Resonant atoms and molecules on the breathing pyrochlore lattice at filling 1

Each site of the infinite breathing pyrochlore lattice (up and down tetrahedra share corners) holds any number of atoms a and molecules b, with n = n_a + 2n_b. A site has 3 up bonds and 3 down bonds.
H = −Σ_up K_ij − ½ Σ_down K_ij + Σ u_i, with K_ij = a_i†a_j + ½b_i†b_j + h.c. and u = 4n(n − 1) − (b†a² + h.c.).
Bound e, the lowest energy per site at mean density ⟨n⟩ = 1.

Bounds and percentage ranges are rounded outwards (lower ends down, upper ends up). Gaps and other percentages come from the printed numbers.

Anderson's bound writes H as a sum of overlapping cluster Hamiltonians h, each at least its lowest level. Single bonds need no chemical potential here. Each h conserves N = Σ n, so small N can be diagonalized (levels at or near the minimum are rounded down, to certified floors). For the tail of large N, h is bounded by a sum of one-site floors, since ±K_ij ≤ n_i + n_j, and b†a² + h.c. ≤ 4n_b + ¼n_a(n_a − 1) gives u ≥ −(23/4)n + (15/4)n².
An up bond has h = −K₁₂ + (2/9)(u₁ + u₂). On |b, 0⟩, |a, a⟩, |a², 0⟩ (symmetrized) it is [23/18, 0, −(2/9)√2; 0, 0, −2; −(2/9)√2, −2, 16/9]. For N = 0…4 the lowest levels are 0, −1, −1.3112, −0.774, 0.582. For whole n the floor is (5/6)n² − (41/18)n ≥ 2n − 16/3 on each end, so h ≥ 2N − 32/3, which is at least −0.6667 from N = 5 on.
A down bond has 1/2 times the h of an up bond.
So e ≥ 3/2 × (−1.3112) + 3/2 × (−0.6556) ≥ −2.951.

Trial states bound e from above. The best Gutzwiller product of one-site states that was found has probabilities P(0), P(1), … ≈ 0.214, 0.587, 0.184, 0.014, 0.001, <0.001, … with |⟨a⟩| = 0.91 and |⟨b⟩| = 0.05. From its unrounded amplitudes, on-site energy 1.7521 and hopping −3.713 give e ≤ −1.960. Products of clusters of 2 sites, holding 1/3 of the up bonds, give −1.978. Those of 3 sites, holding 1/2 of the up bonds and 1/6 of the down bonds, give −1.995.

In the table, a cluster's bonds first have equal weights within a class, each with its share of its ends. Then each u, n and bond gets its own weight. The chemical potential is optimized for every entry. Sectors up to the listed N are certified one by one, on symmetric states, which hold the lowest level by Perron–Frobenius. A 4-clique is four mutually bonded sites. Gaps from the reweighted bounds to −1.995 are relative to T = 3.72, the size of the hopping energy in the cluster product.
clusters | sites | N ≤ | states in the largest sector | e ≥ (equal) | e ≥ (reweighted) | gap | seconds
bonds | 2, 2 | 18 | 195 | −2.951 | −2.951 | 26% | 0.3
pairs of adjacent bonds of one class | 3, 3 | 8 | 158 | −2.606 | −2.585 | 16% | 0.2
triangles | 3, 3 | 8 | 60 | −2.582 | −2.582 | 16% | 0.07
4-cliques | 4, 4 | 10 | 192 | −2.413 | −2.413 | 11% | 0.2

For the 4-cliques, leaving the weights of n or of u unoptimized gives −2.413 or −2.413. With all weights free, also making equivalent sites agree on every P(n) up to n = 4 adds nothing visible. Thus −2.413 ≤ e ≤ −1.995, and the Gutzwiller bound is too high by 0.94% to 13% of T.

With the hopping scaled by s, using reweighted 4-cliques:
s | e ≥ | Gutzwiller e ≤
1/4 | −0.145 | 0.000
1/2 | −0.669 | −0.326
3/4 | −1.477 | −1.073
5/4 | −3.410 | −2.916
3/2 | −4.441 | −3.913
2 | −6.561 | −5.977
As e is concave in s, the true hopping energy at s = 1 is at least (−6.561 + 1.995)/1 = −4.566 and at most (−1.995 + 0.669)/0.5 = −2.652.